Bazley's bounds for Hooke's atom

Two electrons in ℝ³ have H = ½(p₁² + p₂² + r₁² + r₂²) + V in oscillator units, with V = 0.8/r at distance r. In atomic units that is ω = 25/16. E is the lowest level with relative angular momentum 4 (a singlet) and an unexcited centre of mass.

Bounds are rounded outwards (lower ones down, upper ones up). Gaps and other percentages come from the printed numbers.

Write the state as f(r) times the free r⁴ exp(−r²/4). On f, H = 7 + K + V, and means ⟨…⟩ have the weight r¹⁰ exp(−r²/2). Here Krᵏ = k rᵏ − k(k + 9) rᵏ⁻², so Kr² = −22 + 2r² and Kr⁴ = −52r² + 4r⁴. ⟨Krᵏ⟩ = 0 and ⟨r⟩ = μ = (256/63)√(2/π) ≈ 3.242198 give ⟨r⁻¹⟩ = (1/10)μ, ⟨r²⟩ = 11, ⟨r³⟩ = 12μ, ⟨r⁴⟩ = 143, ⟨r⁵⟩ = 168μ, ⟨r⁶⟩ = 2145, ⟨r⁷⟩ = 2688μ, ⟨r⁸⟩ = 36465 and ⟨r⁹⟩ = 48384μ.

K has eigenfunctions f₀ = 1, f₁ = 1 − (1/11)r² and f₂ = 1 − (2/11)r² + (1/143)r⁴, at 0, 2 and 4, and ⟨f₁²⟩ = ⟨1 − (2/11)r² + (1/121)r⁴⟩ = 1 − 2 + 13/11 = 2/11 and ⟨f₂²⟩ = ⟨1 − (4/11)r² + (74/1573)r⁴ − (4/1573)r⁶ + (1/20449)r⁸⟩ = 1 − 4 + 74/11 − 60/11 + 255/143 = 8/143. If P projects on the first n, Schwarz's inequality gives Bazley's V ≥ P(PV⁻¹P)⁻¹P. K plus this smaller operator is an n × n matrix with all other levels untouched, so its levels are lower bounds. V⁻¹ = r/0.8 needs
⟨f₀|r|f₀⟩ = ⟨r⟩ = μ
⟨f₀|r|f₁⟩ = ⟨r − (1/11)r³⟩ = μ − (12/11)μ = −(1/11)μ
⟨f₁|r|f₁⟩ = ⟨r − (2/11)r³ + (1/121)r⁵⟩ = μ − (24/11)μ + (168/121)μ = (25/121)μ
⟨f₀|r|f₂⟩ = ⟨r − (2/11)r³ + (1/143)r⁵⟩ = μ − (24/11)μ + (168/143)μ = −(1/143)μ
⟨f₁|r|f₂⟩ = ⟨r − (3/11)r³ + (37/1573)r⁵ − (1/1573)r⁷⟩ = μ − (36/11)μ + (6216/1573)μ − (2688/1573)μ = −(47/1573)μ
⟨f₂|r|f₂⟩ = ⟨r − (4/11)r³ + (74/1573)r⁵ − (4/1573)r⁷ + (1/20449)r⁹⟩ = μ − (48/11)μ + (12432/1573)μ − (10752/1573)μ + (48384/20449)μ = (131/1859)μ.
Normalized, V⁻¹ ≈ [[4.053, −0.8640, −0.1198], [−0.8640, 4.605, −1.201], [−0.1198, −1.201, 5.105]], which is inverted before rounding.
n = 1 gives the level 0.8/(μ) ≈ 0.247 < 2, so E − 7 ≥ 0.246.
For n = 2, inverting and adding K gives [[0.257, 0.048], [0.048, 2.226]], with lowest eigenvalue 1.2415 − √(0.9845² + 0.048²) ≈ 0.256 < 4, so E − 7 ≥ 0.255.
For n = 3, inverting and adding K gives [[0.2587, 0.0534, 0.0186], [0.0534, 2.2423, 0.0583], [0.0186, 0.0583, 4.2100]], with lowest eigenvalue 0.257 < 6, so E − 7 ≥ 0.257.

From above, ⟨1/r − (1/11)r⟩ = (1/10)μ − (1/11)μ = (1/110)μ and ⟨1/r − (2/11)r + (1/121)r³⟩ = (1/10)μ − (2/11)μ + (12/121)μ = (21/1210)μ give the Ritz matrix [[0.2594, 0.0553], [0.0553, 2.2476]], with lowest eigenvalue 1.2535 − √(0.9941² + 0.0553²) ≈ 0.258. Here are the bounds on E − 7, with gaps relative to V's shift of this level, about 0.258.
n | lower | upper | gap
1 | 0.246 | 0.260 | 5.4%
2 | 0.2558 | 0.2579 | 0.81%
4 | 0.25750 | 0.25771 | 0.081%
8 | 0.257685 | 0.257701 | 0.0062%
16 | 0.25769928 | 0.25770002 | 0.00029%
32 | 0.257699971 | 0.257700001 | 1.2×10⁻⁵%
The last step divides the gap by 0.00029/(1.2×10⁻⁵) ≈ 24 ≈ 2^4.6, and 98% of the rest is the lower bound's, measured from the middle of the final enclosure. Even functions miss the cusp f′(0)/f(0) = 2/25. Inner projections and Rayleigh–Ritz on 6 powers of r, odd ones included (20 ms), give 0.25770000011 ≤ E − 7 ≤ 0.25770000040. Altogether 7.25770000011 ≤ E ≤ 7.25770000040.